Covering a molecule with small reduced density matrices: three Be–Be σ bonds and one empty orbital of Be₄ as a flat ring with equal angles and spacing 2.70 Å

Be₄, as a flat ring with equal angles and spacing 2.70 Å. We keep 6 electrons in 7 localized RHF/6-31G orbitals, and freeze the other 10. Filled in the mean field: 1 = σ(Be1–Be2), 2 = σ(Be1–Be4), 3 = σ(Be3–Be4). Empty: 4 = p(Be3), 5 = σ*(Be1–Be2), 6 = σ*(Be1–Be4), 7 = σ*(Be3–Be4).

H = Σ h_pq E_pq + ½ Σ (pq|rs)(E_pq E_rs − δ_qr E_ps), where E_pq = a_p†a_q + b_p†b_q, and a and b annihilate up and down electrons. Our bounds are for this finite model, defined by these rounded integrals, with h_pq = h_qp, (pq|rs) = (qp|rs) = (rs|pq) and all others zero. Repulsion integrals under 6 were replaced by their mean field. All energies are in millihartree.
h11 = −1325, h22 = −1429, h33 = −1325, h44 = −981, h55 = −1076, h66 = −1195, h77 = −1076, h12 = −71, h13 = 1, h15 = −74, h16 = −33, h23 = −71, h25 = −12, h27 = 12, h36 = 33, h37 = 74, h56 = −50, h57 = −13, h67 = −50
(11|11) = 352, (11|22) = 201, (11|33) = 145, (11|44) = 147, (11|55) = 346, (11|66) = 209, (11|77) = 144, (22|22) = 352, (22|33) = 201, (22|44) = 147, (22|55) = 209, (22|66) = 346, (22|77) = 209, (33|33) = 352, (33|44) = 275, (33|55) = 144, (33|66) = 209, (33|77) = 346, (44|44) = 374, (44|55) = 147, (44|66) = 147, (44|77) = 283, (55|55) = 359, (55|66) = 219, (55|77) = 144, (66|66) = 359, (66|77) = 219, (77|77) = 359
(12|12) = 7, (15|15) = 87, (16|16) = 10, (23|23) = 7, (25|25) = 10, (26|26) = 87, (27|27) = 10, (34|34) = 29, (36|36) = 10, (37|37) = 87, (47|47) = 23, (56|56) = 10, (67|67) = 10
(11|12) = 7, (11|16) = −21, (11|25) = 24, (11|26) = 37, (11|36) = −11, (11|57) = 7, (11|67) = 9, (22|12) = 7, (22|15) = 37, (22|16) = 24, (22|23) = 7, (22|25) = −21, (22|27) = 21, (22|36) = −24, (22|37) = −37, (33|16) = 11, (33|23) = 7, (33|26) = −37, (33|27) = −24, (33|36) = 21, (33|56) = 9, (33|57) = 7, (44|15) = −13, (44|26) = −13, (44|27) = −22, (44|36) = 16, (44|37) = 70, (44|56) = 7, (44|67) = 12, (55|12) = 7, (55|16) = −20, (55|25) = 23, (55|26) = 43, (55|27) = 7, (55|36) = −12, (55|57) = 6, (55|67) = 10, (66|12) = 7, (66|15) = 43, (66|16) = 23, (66|23) = 7, (66|25) = −20, (66|27) = 20, (66|36) = −23, (66|37) = −43, (77|16) = 12, (77|23) = 7, (77|25) = −7, (77|26) = −43, (77|27) = −23, (77|36) = 20, (77|56) = 10, (77|57) = 6
(12|15) = 15, (12|26) = 15, (15|26) = 17, (15|36) = −6, (15|37) = −7, (15|56) = −15, (16|37) = −6, (23|26) = −15, (23|37) = −15, (26|37) = 17, (26|56) = −15, (26|67) = 15, (34|47) = 24, (37|67) = 15

We want to raise a lower bound on the energy E of the lowest singlet by treating small clusters of orbitals exactly. Which clusters should they be, and how much does it matter that they agree where they overlap? The variational 2-RDM (two-electron reduced density matrix) lower bound, or bootstrap, is a semidefinite program. Its unknowns are the one- and two-body moments (expectation values), and it minimizes ⟨H⟩ under conditions that the true state meets. The moments that it finds, the minimizer, need not be those of any state. They can be taken real, and averaged over spin rotations and the changes of orbitals' signs that leave H unchanged. We start with the sum rules ⟨N⟩ = 6, ⟨E_pq N⟩ = 6⟨E_pq⟩ and ⟨S²⟩ = 0, and with ⟨O†O⟩ ≥ 0 for every O that removes two electrons (the P condition), adds two (Q) or moves one (G). At each step we try several further conditions, and keep the cheapest that gains at least two thirds as much as the best.

For orbital 1, say, α1 = a1†a1, β1 = b1†b1, α1′ = 1 − α1, n1 = E11, m1 = 2 − n1, S1 is its spin, and s1 and d1 project on single and double occupation. A configuration lists the number of electrons in each orbital. The upper bound comes from a trial state, here the lowest singlet eigenvector, at −4989.299. Its main configurations, with their weights rounded down, are 2220000 91.6%, 2020020 2.5%, 0220200 2.4%, 2200002 2.3%, 2202000 0.22%, 2110011 0.11%. Numbers are computed in floating point unless they are called proved. Proved bounds are rounded outwards. Unproved energies and gains can be off by 1 in their last digit, as we round them so that they add up. Working uses the printed numbers, an expectation value given without working uses the unrounded moments, and a 0 may be a small number rounded.

Step 1. P, Q and G give −4992.002, which leaves a gap of 2.703. We show a few of the moments, rounded, in units of 10⁻⁴. We mostly pick ones that differ a lot from the trial state's, or that a test below depends on.
moment | meaning | trial state | minimizer
m1m3 | holes in σ(Be1–Be2) times holes in σ(Be3–Be4) | 39 | 409
m2m3 | holes in σ(Be1–Be4) times holes in σ(Be3–Be4) | 54 | 341
m3n5 | holes in σ(Be3–Be4) times electrons in σ*(Be1–Be2) | 37 | 340
m3n6 | holes in σ(Be3–Be4) times electrons in σ*(Be1–Be4) | 68 | 382
E43² | a pair from σ(Be3–Be4) to p(Be3) | −961 | −1217
E62² | a pair from σ(Be1–Be4) to σ*(Be1–Be4) | −3216 | −3301
E52m3 | an electron from σ(Be1–Be4) to σ*(Be1–Be2), times holes in σ(Be3–Be4) | 3 | 300
Against the trial state, the minimizer changes the terms of H that move no electrons by +4.93. Among the others, it saves most on moving a pair from σ(Be3–Be4) to p(Be3) (−0.74), then a pair from σ(Be1–Be4) to σ*(Be1–Be4) (−0.74), then a pair from σ(Be1–Be2) to σ*(Be1–Be2) (−0.67).
With K = n4 + n5 + n6 + n7 electrons excited, ⟨K(K − 1)⟩/⟨K⟩ would be 1 for double excitations alone. It is 1.11 in the trial state and 2.03 in the minimizer, whose excitations come in larger bunches.

Erdahl's T1 condition is ⟨O†O + OO†⟩ ≥ 0 for any sum O of products of three annihilators. The three-body terms cancel. T2 is like T1, but for products of a creator followed by two annihilators. The negative eigenvalues of the whole T1 matrix, over spin orbitals, add up to −2166 in those units, with most weight on products of the orbitals 236 (12%), 126 (11%), 157 (10%) and 357 (7%). Those of T2 add up to −10114, led by 7†26 (3%), 5†26 (3%), 3†15 (3%) and 2†15 (2%).

To find the numbered tests, we scan thousands of simple inequalities at the minimizer, and pick a few that it breaks, favouring short ones with a large estimated gain.

(1) This tests the amplitude for moving an electron from σ(Be1–Be4) to σ*(Be1–Be2) with the T2 operators u = b3†a1a5 and v = b3†a1a2, writing (u,v) for ⟨u†v + vu†⟩.
(u,u) = ⟨α1β3′α5 + α1′β3α5′⟩ = ⟨α1′ − α1′β3′ − α1′α5 + β3′α5⟩ = 300 − 105 − 289 + 87 = −7, which is already impossible
(v,v) = ⟨α1α2β3′ + α1′α2′β3⟩ = ⟨β3′ + α1′α2′ − α1′β3′ − α2′β3′⟩ = 318 + 71 − 105 − 85 = 199
(u,v) = ⟨−a5†a2α1′ + a5†a2β3′⟩ = −2 + 79 = 77
For O = 3u − v, (O,O) = 9(−7) + 199 − 6(77) = −326, which is impossible. The trial state gives 315.

We can ask that a few orbitals have a positive reduced density matrix, with only the electron numbers and spins that the other orbitals can complete. Its higher moments are new unknowns, shared with any other condition on those orbitals.
A condition's cost is its number of Lagrange multipliers: one for an equation or inequality, and r(r + 1)/2 for each spin block with r rows, which makes 3724 for P, Q and G. Its least eigenvalue is that of its matrix at the current minimizer, in the moments' units, with a row for each distinct product of operators. Its gain is the rise in the bound when we add it and solve again. A density matrix has a row for each allowed state. Higher moments are chosen to make the least eigenvalue as large as possible, even where kept conditions share them.
We rank the small sets of orbitals by an estimate of their gain, and try the leading ones and a few others. Once we have kept two sets of four orbitals, we rank only sets of three, and try a set of four only if a test points to it or it was a runner-up in the last step.
condition | cost | least eigenvalue | gain
density matrix of {1,2,3} | 105 | −4.0 | 0.069
density matrix of {1,2,5} | 105 | −2.7 | 0.324
density matrix of {2,3,5} | 105 | −4.5 | 0.110
density matrix of {2,5,6} | 105 | −2.7 | 0.147
density matrix of {1,2,3,5} | 902 | −2.4 | 0.654
density matrix of {1,2,5,6} | 902 | −1.6 | 0.759
density matrix of {2,5,6,7} | 902 | −2.2 | 0.743
We keep the density matrix of {1,2,5,6}, and the gap falls to 1.944.

T2′ extends T2 by letting each of its two squares add its own single annihilators, on any of the same orbitals, to O. Braces limit O to some orbitals. Doublet or quartet limits O to that spin. An independent density matrix keeps its higher moments to itself, which matters only if it has two or more orbitals in common with another. Three-positivity is ⟨O†O⟩ ≥ 0 for every O with terms of degree one and three, with the three-body moments as new unknowns.
How much of that density matrix was needed? Each of these follows from it, and is tried in its place.
condition | cost | least eigenvalue | gain | part of its gain
T1 on {1,2,5,6} | 220 | −38 | 0.437 | 58%
quartet T2 on {1,2,5,6} | 300 | −41 | 0.464 | 61%
density matrices of {1,2,5}, {1,2,6}, {1,5,6} and {2,5,6} | 420 | −4.1 | 0.561 | 74%
independent density matrices of {1,2,5}, {1,2,6}, {1,5,6} and {2,5,6} | 420 | – | 0.477 | 63%
T2′ on {1,2,5,6} | 2928 | −67 | 0.620 | 82%
T1 on {1,2,5,6} plus T2′ on {1,2,5,6} | 3148 | – | 0.621 | 82%
three-positivity on {1,2,5,6} | 5732 | −71 | 0.741 | 98%

Step 2.
moment | meaning | trial state | minimizer
m1m3 | holes in σ(Be1–Be2) times holes in σ(Be3–Be4) | 39 | 287
m2m3 | holes in σ(Be1–Be4) times holes in σ(Be3–Be4) | 54 | 286
E43² | a pair from σ(Be3–Be4) to p(Be3) | −961 | −1169
E62² | a pair from σ(Be1–Be4) to σ*(Be1–Be4) | −3216 | −3282
E32m2 | an electron from σ(Be1–Be4) to σ(Be3–Be4), times holes in σ(Be1–Be4) | 41 | 11
⟨K(K − 1)⟩/⟨K⟩ is 1.68, against 1.11 in the trial state.

(2) This tests the amplitude for moving an electron from σ(Be1–Be4) to σ(Be3–Be4) with the T2 operators u = b2†a3a7, v = b2†a2a7 and w = b3†a2a7.
(u,u) = ⟨β2′α3α7 + β2α3′α7′⟩ = ⟨α3′ − β2′α3′ + β2′α7 − α3′α7⟩ = 310 − 72 + 48 − 277 = 9
(v,v) = ⟨α2β2′α7 + α2′β2α7′⟩ = ⟨α2′ − α2′β2′ − α2′α7 + β2′α7⟩ = 318 − 293 − 51 + 48 = 22
(w,w) = ⟨α2β3′α7 + α2′β3α7′⟩ = ⟨α2′ − α2′β3′ − α2′α7 + β3′α7⟩ = 318 − 72 − 51 + 269 = 464
(u,v) = ⟨−a3†a2 + a3†a2β2′ + a3†a2α7⟩ = −46 + 5 + 14 = −27
(u,w) = ⟨−a3†b3†b2a2⟩ = −75
(v,w) = ⟨b3†b2α2′ − b3†b2α7⟩ = 5 − 14 = −9
For O = 6u + 4v + w, (O,O) = 36(9) + 16(22) + 464 + 48(−27) + 12(−75) + 8(−9) = −1128, which is impossible. The trial state gives 1342.

condition | cost | least eigenvalue | gain if independent | gain
density matrix of {1,4,5} | 105 | −0.89 | 0.003 | 0.004
density matrix of {2,3,6} | 105 | −2.8 | 0.184 | 0.209
density matrix of {2,3,7} | 105 | −1.7 | – | 0.173
density matrix of {2,6,7} | 105 | −1.3 | 0.078 | 0.082
density matrix of {2,3,4,7} | 902 | −1.1 | – | 0.494
density matrix of {2,3,6,7} | 902 | −1.2 | 0.609 | 0.615
density matrix of {2,5,6,7} | 902 | −1.1 | 0.388 | 0.484
We keep the density matrix of {2,3,6,7}, and the gap falls to 1.329.

Step 3.
moment | meaning | trial state | minimizer
d4 | p(Be3) doubly occupied | 25 | 33
m1m3 | holes in σ(Be1–Be2) times holes in σ(Be3–Be4) | 39 | 238
m3n5 | holes in σ(Be3–Be4) times electrons in σ*(Be1–Be2) | 37 | 195
S4·S6 | spin correlation of p(Be3) and σ*(Be1–Be4) | 0 | 4
E51² | a pair from σ(Be1–Be2) to σ*(Be1–Be2) | −3159 | −3210
⟨K(K − 1)⟩/⟨K⟩ is 1.43, against 1.11 in the trial state.

The negative eigenvalues of T1 add up to −848, led by 236 (10%), 126 (9%), 267 (9%) and 256 (8%). Those of T2 add up to −3883, led by 3†15 (3%), 7†26 (3%), 1†37 (3%) and 5†26 (3%).

(3) The spin of σ*(Be1–Be4) can couple to p(Be3) only while that holds one electron, and S4·S6 is −¾ in a singlet and ¼ in a triplet. So S4·S6 ≤ ¼ s4.
⟨¼ s4 − S4·S6⟩ = ¼(3) − 4 = −3.25, which is impossible. The trial state gives 0.

condition | cost | least eigenvalue | gain if independent | gain
density matrix of {4,6} | 15 | −1.6 | – | 0.008
density matrix of {2,4,6} | 105 | −0.39 | 0.013 | 0.017
density matrix of {2,5,7} | 105 | −1.9 | 0.042 | 0.076
density matrix of {3,4,6} | 105 | −0.63 | 0.042 | 0.042
density matrix of {4,6,7} | 105 | −0.40 | 0.011 | 0.013
density matrix of {2,3,4,7} | 902 | −0.25 | 0.179 | 0.278
density matrix of {2,5,6,7} | 902 | −0.77 | 0.264 | 0.450
We keep the density matrix of {2,5,6,7}, and the gap falls to 0.879.

Step 4.
moment | meaning | trial state | minimizer
m1m3 | holes in σ(Be1–Be2) times holes in σ(Be3–Be4) | 39 | 153
m1n4 | holes in σ(Be1–Be2) times electrons in p(Be3) | 3 | 97
m3n5 | holes in σ(Be3–Be4) times electrons in σ*(Be1–Be2) | 37 | 116
E43² | a pair from σ(Be3–Be4) to p(Be3) | −961 | −1085
E62E73 | electrons from σ(Be1–Be4) to σ*(Be1–Be4) and from σ(Be3–Be4) to σ*(Be3–Be4) | −663 | −742
Against the trial state, the minimizer changes the terms of H that move no electrons by +1.76. Among the others, it saves most on moving a pair from σ(Be3–Be4) to p(Be3) (−0.36), then two electrons from σ(Be1–Be4) and σ(Be3–Be4) to σ*(Be1–Be4) and σ*(Be3–Be4) (−0.27), then two electrons from σ(Be1–Be2) and σ(Be1–Be4) to σ*(Be1–Be2) and σ*(Be1–Be4) (−0.22).

condition | cost | least eigenvalue | gain if independent | gain
density matrix of {1,4,7} | 105 | −1.0 | – | 0.018
density matrix of {1,6,7} | 105 | 0.12 | 0.000 | 0.000
density matrix of {3,4,6} | 105 | −0.55 | 0.028 | 0.028
density matrix of {4,5,7} | 105 | −0.80 | 0.009 | 0.009
density matrix of {2,3,4,7} | 902 | −0.18 | 0.106 | 0.212
We keep the density matrix of {2,3,4,7}, and the gap falls to 0.667.

In one more step we solve with 5 conditions, but the one that we would keep narrows the gap by only 3%. We stop without it.

These four additions cost 3608. Leaving out each addition in turn would lose 0.558, 0.385, 0.384 and 0.212. For comparison, P, Q and G would leave 1.462 with the density matrices of all triples at a cost of 3675, or 1.013 with all of T1 at a cost of 6958, or 0.090 with all of T2′ at a cost of 74781.

For the conditions that we kept, the Lagrange multipliers write H as a constant plus terms with nonnegative expectation values (a sum-of-squares certificate, too long to print). Rounding them and the trial state, checking in exact arithmetic and rounding the result outwards proves −4989.967 ≤ E ≤ −4989.299.
Evaluating the certificate in the trial state shows where the remaining gap is, rounded so as to add up: 0.026 in P, 0.014 in Q, 0.430 in G, 0.039 in the density matrix of {1,2,5,6}, 0.066 in the density matrix of {2,3,6,7}, 0.074 in the density matrix of {2,5,6,7} and 0.018 in the density matrix of {2,3,4,7}.